Casimir inequalities for a spin-½ Heisenberg strip with three sites, one square and four pentagons per cell

Each cell n ∈ ℤ has spins aₙ, bₙ and cₙ of length ½ (ħ = 1), and

H = Σₙ [aₙ·bₙ + aₙ·cₙ + cₙ·bₙ₊₁ + bₙ·aₙ₊₁ + cₙ·cₙ₊₁].

Bound the ground-state energy per cell, e, in exact rationals by adding angular momenta.

Bounds and percentage ranges are rounded outwards (lower ends down, upper ends up), but a fraction's decimal after ≈ is rounded to the nearest. The gap and percentages come from the printed bounds.

Averaged over n, let x = ⟨aₙ·bₙ⟩, y = ⟨aₙ·cₙ + cₙ·bₙ₊₁⟩/2, z = ⟨bₙ·aₙ₊₁⟩ and u = ⟨cₙ·cₙ₊₁⟩, so that e = x + 2y + z + u. A block here is two groups of spins, with one coupling inside each and one between them. The pairs in a group of total length A add up to [A(A + 1) − Σs(s + 1)]/2, and groups of lengths A ≥ B have a scalar product in [−B(A + 1), AB]. A block's lowest level, averaged over its images under the lattice's symmetries, is a linear inequality on the means, and a linear program combines these.

Single bonds give x ≥ −3/4, y ≥ −3/4, z ≥ −3/4 and u ≥ −3/4, so e ≥ −3/4 − 3/2 − 3/4 − 3/4 = −15/4 = −3.75.

Blocks of three spins:
- b₁·(a₁ + a₂) ≥ −½×(1 + 1), so x + z ≥ −1 (the last optimum had −3/2).
- c₁·(a₁ + b₂) ≥ −½×(1 + 1), so y ≥ −1/2 (was −3/4).
- c₂·(c₁ + c₃) ≥ −½×(1 + 1), so u ≥ −1/2 (was −3/4).
Then e = (x + z) + 2y + u ≥ −1 − 1 − 1/2 = −5/2 = −2.5. An optimal point is x = −1/2, y = −1/2, z = −1/2, u = −1/2.

Blocks of four spins:
- a₂·(b₁ + b₂ + c₂) ≥ −½×(3/2 + 1), so x + y + z ≥ −5/4 (was −3/2).
- c₁·(a₁ + b₂ + c₂) ≥ −½×(3/2 + 1), so 2y + u ≥ −5/4 (was −3/2).
- c₂·(c₁ + a₂ + c₃) ≥ −½×(3/2 + 1), so y + 2u ≥ −5/4 (was −3/2).
Then e = (x + y + z) + (1/3)(2y + u) + (1/3)(y + 2u) ≥ −5/4 − 5/12 − 5/12 = −25/12 ≈ −2.0833. An optimal point is x = −7/12, y = −5/12, z = −1/4, u = −5/12.

Blocks of five spins:
- c₂·(c₁ + a₂ + b₃ + c₃) ≥ −½×(2 + 1), so y + u ≥ −3/4 (was −5/6).
Then e = (x + y + z) + (y + u) ≥ −5/4 − 3/4 = −2. An optimal point is x = −1/4, y = −1/4, z = −3/4, u = −1/2. Such blocks of six gain nothing in x, y, z and u alone.

Bring in the uncoupled p = ⟨bₙ·cₙ + cₙ·aₙ₊₁⟩/2, q = ⟨aₙ·aₙ₊₁ + bₙ·bₙ₊₁⟩/2 and r = ⟨bₙ·cₙ₊₁ + cₙ·aₙ₊₂⟩/2, which must cancel in the end:
- With b₁ + b₂ + c₂ of length ½ or 3/2, 3 a₂·(b₁ + b₂ + c₂) + b₁·b₂ + b₁·c₂ + b₂·c₂ is at least −9/4 − 3/4 = −3 or −15/4 + 3/4 = −3, so 3x + 3y + 3z + p + q + r ≥ −3.
- With c₁ + b₂ + c₂ of length ½ or 3/2, −3 b₁·(c₁ + b₂ + c₂) + c₁·b₂ + c₁·c₂ + b₂·c₂ is at least −3/4 − 3/4 = −3/2 or −9/4 + 3/4 = −3/2, so y + u − 2p − 3q − 3r ≥ −3/2.
- With a₁ + c₁ of length 0 or 1, −2 a₂·(a₁ + c₁) + a₁·c₁ is at least 0 − 3/4 = −3/4 or −1 + 1/4 = −3/4, so y − 2p − 2q ≥ −3/4.
- With c₁ + c₂ of length 0 or 1, −2 b₁·(c₁ + c₂) + c₁·c₂ is at least 0 − 3/4 = −3/4 or −1 + 1/4 = −3/4, so u − 2p − 2r ≥ −3/4.
Then e = (1/3)(3x + 3y + 3z + p + q + r) + (7/8)(y + u) + (1/12)(y + u − 2p − 3q − 3r) + (1/24)(y − 2p − 2q) + (1/24)(u − 2p − 2r) ≥ −1 − 21/32 − 1/8 − 1/32 − 1/32 = −59/32 ≈ −1.8438. An optimal point is x = −15/32, y = −1/4, z = −3/8, u = −1/2, p = 3/32, q = 5/32, r = 1/32.

All two-group blocks of up to six among seven consecutive spins (ordered a₁, b₁, c₁, a₂, …), with 12 unknowns, give e ≥ −1.7276 from 9 inequalities, a separate certificate that is not printed. The uncoupled p, q and r were picked with hindsight, by trying subsets of the means in this program's certificate.

From above, take products of blocks in which two groups at full length are coupled to their least total spin. The projection theorem gives the moments, and a bond between blocks has their product. Periods of 1, 2 and 3 cells were searched.
- Single spins, repeated every two cells: point a₁, a₂, c₂ up and b₁, c₁, b₂ down. Then x = −1/4, y = (−2×1/4 + 2×1/4)/4 = 0, z = −1/4 and u = −1/4, so e ≤ −3/4 = −0.75.
- Pairs, repeated every two cells: couple a₁ with b₁ to a singlet, so that ⟨a₁·b₁⟩ = −3/4; likewise c₁ with c₂; likewise a₂ with b₂. Then x = −3/4, y = 0, z = 0 and u = (−3/4 + 0)/2 = −3/8, so e ≤ −9/8 = −1.125.
- Up to five spins, repeated every two cells: couple a₁ with b₁ to a singlet, so that ⟨a₁·b₁⟩ = −3/4; couple c₁ + a₂ (spin 1) with b₂ + c₂ (spin 1) to a singlet, so that, for example, ⟨c₁·b₂⟩ = −1/2. Then x = (−3/4 − 1/2)/2 = −5/8, y = (2×0 − 2×1/2)/4 = −1/4, z = 0 and u = (−1/2 + 0)/2 = −1/4, so e ≤ −11/8 = −1.375.

Numerically, locally translation-invariant density matrices on 11 spins certify e ≥ −1.574 (1 s for the best cluster tried), and a matrix-product state of bond dimension 32 certifies e ≤ −1.525 (0.9 s). The gap between the rational bounds −1.7276 (from all two-group blocks) and −11/8 is 0.353, about 23% of |e| ≈ 1.525. By the numerical bounds, the rational lower bound's own error is 43 to 58% of that gap.

The matrix-product state has x = −0.5858, y = −0.2630, z = −0.0868, u = −0.3270, p = 0.1524, q = 0.0391 and r = −0.0495 (uncertified). Its excess over −59/32 is the sum of each inequality's slack times its multiplier:

inequality | slack | multiplier | product
3x + 3y + 3z + p + q + r ≥ −3 | 0.3352 | 1/3 | 0.1117
y + u ≥ −3/4 | 0.1600 | 7/8 | 0.1400
y + u − 2p − 3q − 3r ≥ −3/2 | 0.6364 | 1/12 | 0.0530
y − 2p − 2q ≥ −3/4 | 0.1040 | 1/24 | 0.0043
u − 2p − 2r ≥ −3/4 | 0.2172 | 1/24 | 0.0091

These products, from the rounded means, add up to 0.3181.

With coupling J on the u bonds, e = x + 2y + z + Ju. Leaving out the uncoupled pairs, the inequalities above give:

J | optimal x, y, z, u | e ≥
0 to 1 | −1/4, −1/2, −1/2, −1/4 | −7/4 − (1/4)J
1 to 4 | −1/4, −1/4, −3/4, −1/2 | −3/2 − (1/2)J